A Delsarte–Yudin test of a Reed–Solomon code of length 5 and dimension 3 over GF(4) as a ground state of exp(−2r²) on S¹⁴

N = 64 classical particles lie on the unit sphere in ℝ¹⁵, and r is the chord between two. The energy E sums exp(−2r²) over all 2016 pairs, and E₀ is its minimum. The candidate is the values of all polynomials of degree below 3 over GF(4) at 4 fixed points, followed by the coefficient of degree 2, with each symbol replaced by a vertex of a regular tetrahedron centred at 0 and the whole vector normalized.

Bounds are rounded outwards (lower ones down, upper ones up). Unlike other decimals, differences from a bound (also as percentages) use its printed value, and shares of the slack are rounded so that they add up.

Words that differ in w places have the inner product 1 − (4/15)w. Any 3 symbols determine a word, so inclusion–exclusion counts its partners as 30 at w = 3, 15 at w = 4, 18 at w = 5.

With t = x·y = 1 − r²/2, a pair has f(t) = exp(4t − 4). The zonal polynomials of S¹⁴ are P₁ = t, P₂ = (15t² − 1)/14, P₃ = (17t³ − 3t)/14, P₄ = (323t⁴ − 102t² + 3)/224, P₅ = (399t⁵ − 190t³ + 15t)/224, … Decimals are calculated from unrounded values, and then rounded.
t | partners n | f | P₂ | P₃ | P₄ | P₅
−1/3 | 18 | 0.0048279 | 1/21 | 5/189 | −11/567 | 1/567
−1/15 | 15 | 0.014028 | −1/15 | 47/3375 | 577/50625 | −1067/253125
1/5 | 30 | 0.040762 | −1/35 | −29/875 | −11/4375 | 157/21875
So E/N = ½ Σ n f = 0.7601. The candidate's structure factors S_k = 1 + Σ n P_k are S₁ = 0, S₂ = 0, S₃ = 1088/1575, S₄ = 17632/23625, S₅ = 27968/23625, so it's a 2-design. Any configuration's S_k are sums of squares, and for h = Σ c_k P_k,
2E/N = 64c₀ − h(1) + Σ n (f − h) + Σ_(k≥1) c_k S_k.
A bound needs h ≤ f and c₁, c₂, … ≥ 0.

Interpolating f at its own −1/3, −1/3, −1/15, −1/15, 1/5, 1/5 gives Newton coefficients 0.0048279, 0.019312, 0.056963, 0.090306, 0.12765, 0.12635, and h = 0.030465 + 0.11403 P₁ + 0.19657 P₂ + 0.21264 P₃ + 0.1411 P₄ + 0.070934 P₅. It proves E₀/N ≥ 0.5920, and misses the candidate by (c₃S₃ + c₄S₄ + c₅S₅)/2 ≈ 0.168.

In an ideal 3-design, the 63 partners would have Σt = −1, Σt² = 49/15, Σt³ = −1. Gauss quadrature puts them at the roots of 360t² + 105t − 17, that is at −0.4075, 0.1159, with weights 15.86, 47.14. Let h touch f nearby. The divided differences of f at −2/5, −2/5, 1/7, 1/7 are
order 0: 0.0036979, 0.0036979, 0.032433, 0.032433
order 1: 0.014791, 0.052934, 0.12973
order 2: 0.070262, 0.14147
order 3: 0.13118
Newton's products expand as
t + 2/5 = 2/5 + P₁
(t + 2/5)² = 17/75 + (4/5) P₁ + (14/15) P₂
(t + 2/5)²(t − 1/7) = 11/525 + (661/2975) P₁ + (46/75) P₂ + (14/17) P₃
So h = 0.028289 + 0.10015 P₁ + 0.14603 P₂ + 0.10803 P₃. The slack f − h = (t + 2/5)²(t − 1/7)² f⁽⁴⁾(ξ)/24 is nonnegative, like every derivative of f. Hence E₀/N ≥ (64c₀ − h(1))/2 ≈ (64 × 0.028289 − 0.3825)/2, and
0.7139 ≤ E₀/N ≤ 0.7601.

These bounds differ by 0.0462, which is 22% of the 0.208 saved over random positions. Of the slack, 2.1% comes from t = −1/3, 10.5% from t = −1/15, 6.4% from t = 1/5 and 81.0% from S₃. The candidate is not a ground state: numerical descent reaches a verified E/N ≤ 0.7182, which is below the candidate's E/N by 0.0419, or 91% of the gap. So 0.7139 ≤ E₀/N ≤ 0.7182.

Lower degrees give 0.54 (degree 1, contacts at −0.016) and 0.63 (degree 2, contacts at −1, 0.037).